Moment hierarchy for the spin-1/2 Heisenberg model on the rectangular lattice, J = (1, 0.2)

Spins 1/2 sit on the infinite rectangular lattice (a square lattice of coupled chains). Its 2D cell has one site (A), and A(1,0) is A shifted by (1,0) cells. Each cell's two bonds form two symmetry classes:
class 1, J₁ = 1: A–A(1,0) (making chains)
class 2, J₂ = 0.2: A–A(0,1) (making chains)
H = Σ J Sᵢ·Sⱼ counts each bond once, with ħ = 1. Bound the ground-state energy per site, e.

Bounds and proved ranges are rounded outwards (lower ends down, upper ends up), and a tiny safety margin can shift even round values. Gaps and percentages come from the printed numbers.

Let c₁, c₂ be the means of ⟨S·S⟩ over each class. Then e = c₁ + 0.2 c₂. Squares give a first bound. Their four-spin terms cancel by S×S = iS, and an unbonded pair is given its extreme S·S.
Let S be A's spin, and L₁ the sum over A(1,0), A(−1,0) and L₂ the sum over A(0,1), A(0,−1). For U = −2.09 S − 0.5 L₁ − 0.08 L₂ + iS×(L₁ + 0.16 L₂) and V = 1.04 + S·(L₁ + 0.16 L₂),
  0 ≤ U†·U + V² = 4.357675 + 6.35 S·L₁ + 1.2848 S·L₂ + L₁² + 0.32 L₁·L₂ + 0.0256 L₂².
On average S·L₁ = 2c₁, S·L₂ = 2c₂, L₁² ≤ 2, L₁·L₂ ≤ 1 and L₂² ≤ 2, so 12.7 c₁ + 2.5696 c₂ ≥ −6.728875.
Multiplying by 0.07874 gives e ≥ −0.52984 + R, with the remainder R = 0.000002 c₁ − 0.00234 c₂ (rounded away from zero). Since c₁ ≥ −3/4 and c₂ ≤ 1/4, R ≥ −0.00059. So e ≥ −0.5305.

Any state bounds e from above. These repeat a unit along the given cell vectors, perhaps with commuting or disjoint gates on top, so that interval arithmetic can evaluate them on the infinite lattice.
optimized unit | repeated by | e ≤
two unentangled spins | (1,1) (1,−1) | −0.3 + 10⁻⁶
two spins with 4 commuting gates exp(−iθSᶻSᶻ), one a bond, in local axes | (1,1) (1,−1) | −0.4349
one 14-site cluster | (3,1) (2,−4) | −0.4427
one 14-site cluster joined by one 4-site gate | (3,1) (2,−4) | −0.4528

The matrix ⟨P†Q⟩ over any list of operators is positive semidefinite in every state. A ground state averaged over symmetries keeps its energy, so entries can be equated under translations and 4 point operations, and many vanish or coincide by spin symmetries and time reversal. Optimizing over the remaining entries, or moments, is a semidefinite program, whose dual certificate is verified in interval arithmetic. The list is centred on A, with 1 included, and reach is the sum of an operator's sites' distances from the centre, in bonds. For example, with A, A(1,0), A(0,1) as sites 0 to 2, the matrix's real part, summed over components, includes
P \ Q | S₀ | S₁ | S₂ | iS₀×S₁ | iS₀×S₂
S₀ | 3/4 | c₁ | c₂ | −c₁ | −c₂
S₁ | c₁ | 3/4 | ⟨S₁·S₂⟩ | c₁ | 0
S₂ | c₂ | ⟨S₁·S₂⟩ | 3/4 | 0 | c₂
iS₀×S₁ | −c₁ | c₁ | 0 | 3/8 − (1/2)c₁ | (1/2)⟨S₁·S₂⟩
iS₀×S₂ | −c₂ | 0 | c₂ | (1/2)⟨S₁·S₂⟩ | 3/8 − (1/2)c₂

rung | operators added (how many) | moments | e ≥ | relative gap to −0.4528 | uncertified c₁, c₂ | seconds
1 | Sᵢ to reach 1 (5) | 5 | −0.9001 | 99% | −0.75, −0.75 | <0.1
2 | Sᵢ to reach 6 (85) | 90 | −0.9001 | 99% | −0.75, −0.75 | <0.1
3 | Sᵢ·Sⱼ on bonds to reach 7 (64) | 183 | −0.6223 | 37% | −0.56, −0.33 | 0.1
4 | Sᵢ×Sⱼ on bonds to reach 7 (64) | 366 | −0.4872 | 7.6% | −0.45, −0.19 | 0.4
5 | rank-2 SᵢSⱼ on bonds to reach 7 (64) | 366 | −0.4872 | 7.6% | −0.45, −0.19 | 0.4
6 | products of spins two steps apart to reach 4 (138) | 991 | −0.4818 | 6.4% | −0.45, −0.18 | 2
7 | three-spin products to reach 3 (72) | 1391 | −0.4750 | 4.9% | −0.44, −0.16 | 3
8 | Sᵢ to reach 8 (145); Sᵢ·Sⱼ on bonds to reach 15 (256); Sᵢ×Sⱼ on bonds to reach 11 (144); rank-2 SᵢSⱼ on bonds to reach 15 (256); products of spins two steps apart to reach 6 (282); three-spin products to reach 5 (136) | 4690 | −0.4724 | 4.3% | −0.44, −0.16 | 90
Rank 2 is the symmetric traceless part of the tensor product, and pairs two steps apart get all three products. Three-spin products live on connected triples, as Sᵢ(Sⱼ·Sₖ) and Sᵢ·(Sⱼ×Sₖ). The levels of a two-arm star require 2c₁ ≥ −1, but rungs 1, 2 and 3 have −1.50, −1.50 and −1.12. Rung 4 has −0.90.

Starting from rung 7's −0.4750, each group of operators is either dropped or extended by one shell, and the extensions' gains were used to choose rung 8:
operators | e ≥ if dropped | next reach (how many) | moments | e ≥ if extended
Sᵢ | −0.4792 | 7 (113) | 1565 | −0.4748
Sᵢ·Sⱼ on bonds | −0.4750 | 9 (100) | 1500 | −0.4749
Sᵢ×Sⱼ on bonds | −0.4806 | 9 (100) | 1607 | −0.4742
rank-2 SᵢSⱼ on bonds | −0.4750 | 9 (100) | 1716 | −0.4750
products of spins two steps apart | −0.4772 | 6 (282) | 1901 | −0.4745
three-spin products | −0.4818 | 4 (88) | 1514 | −0.4749
Dropping three-spin products costs most, 0.0068 or 31% of that rung's gap. Of the extensions that were run, that of Sᵢ×Sⱼ on bonds gains most, 0.0008 or 3.6% of that rung's gap. Adding Sᵢ·Sⱼ on bonds gained 0.2778 at first, but none of that is lost by dropping them now.

Rung 8 raises the −0.5305 worked out above to −0.4724, with a separate certificate that isn't printed. So −0.4724 ≤ e ≤ −0.4528, which is 0.1528 to 0.1724 below the unentangled state's −0.3. Quantum Monte Carlo on 900 sites at temperature 1/40 gives an uncertified −0.4606 ± 0.0001, 60% of the way from the lower bound to the upper. Minimizing and maximizing a mean under rung 7 and e ≤ −0.4528 bounds it too.
symmetry-averaged mean | rung 8, uncertified | best trial state | proved range
c₁ | −0.441 | −0.434 | −0.453 to −0.397
c₂ | −0.158 | −0.092 | −0.279 to 0.001
S·S on A–A(1,1) (2 steps) | 0.135 | not run | −0.009 to 0.210
S·S on A–A(2,0) (2 steps) | 0.197 | not run | 0.116 to 0.237
S·S on A–A(2,1) (3 steps) | −0.128 | not run | −0.235 to 0.034
S·S on A–A(1,2) (3 steps) | −0.104 | not run | −0.241 to 0.193
S·S on A–A(2,2) (4 steps) | 0.105 | not run | not run

At other values of J₂, rung 7 and a state with commuting gates, its repeating unit and angles chosen afresh for each row, give these bounds, beside the rung's uncertified means:
J₂ | e ≥ | e ≤ | relative gap | c₁ | c₂ | S·S on A–A(1,1)
−0.4 | −0.5008 | −0.4643 | 7.9% | −0.44 | 0.16 | −0.17
−0.2 | −0.4720 | −0.4325 | 9.1% | −0.45 | 0.13 | −0.13
0 | −0.4529 | −0.4045 | 12% | −0.45 | 0.00 | 0.00
0.4 | −0.5133 | −0.4743 | 8.2% | −0.42 | −0.23 | 0.17
0.6 | −0.5642 | −0.5224 | 8.0% | −0.40 | −0.28 | 0.20
1 | −0.6905 | −0.6394 | 8.0% | −0.35 | −0.35 | 0.21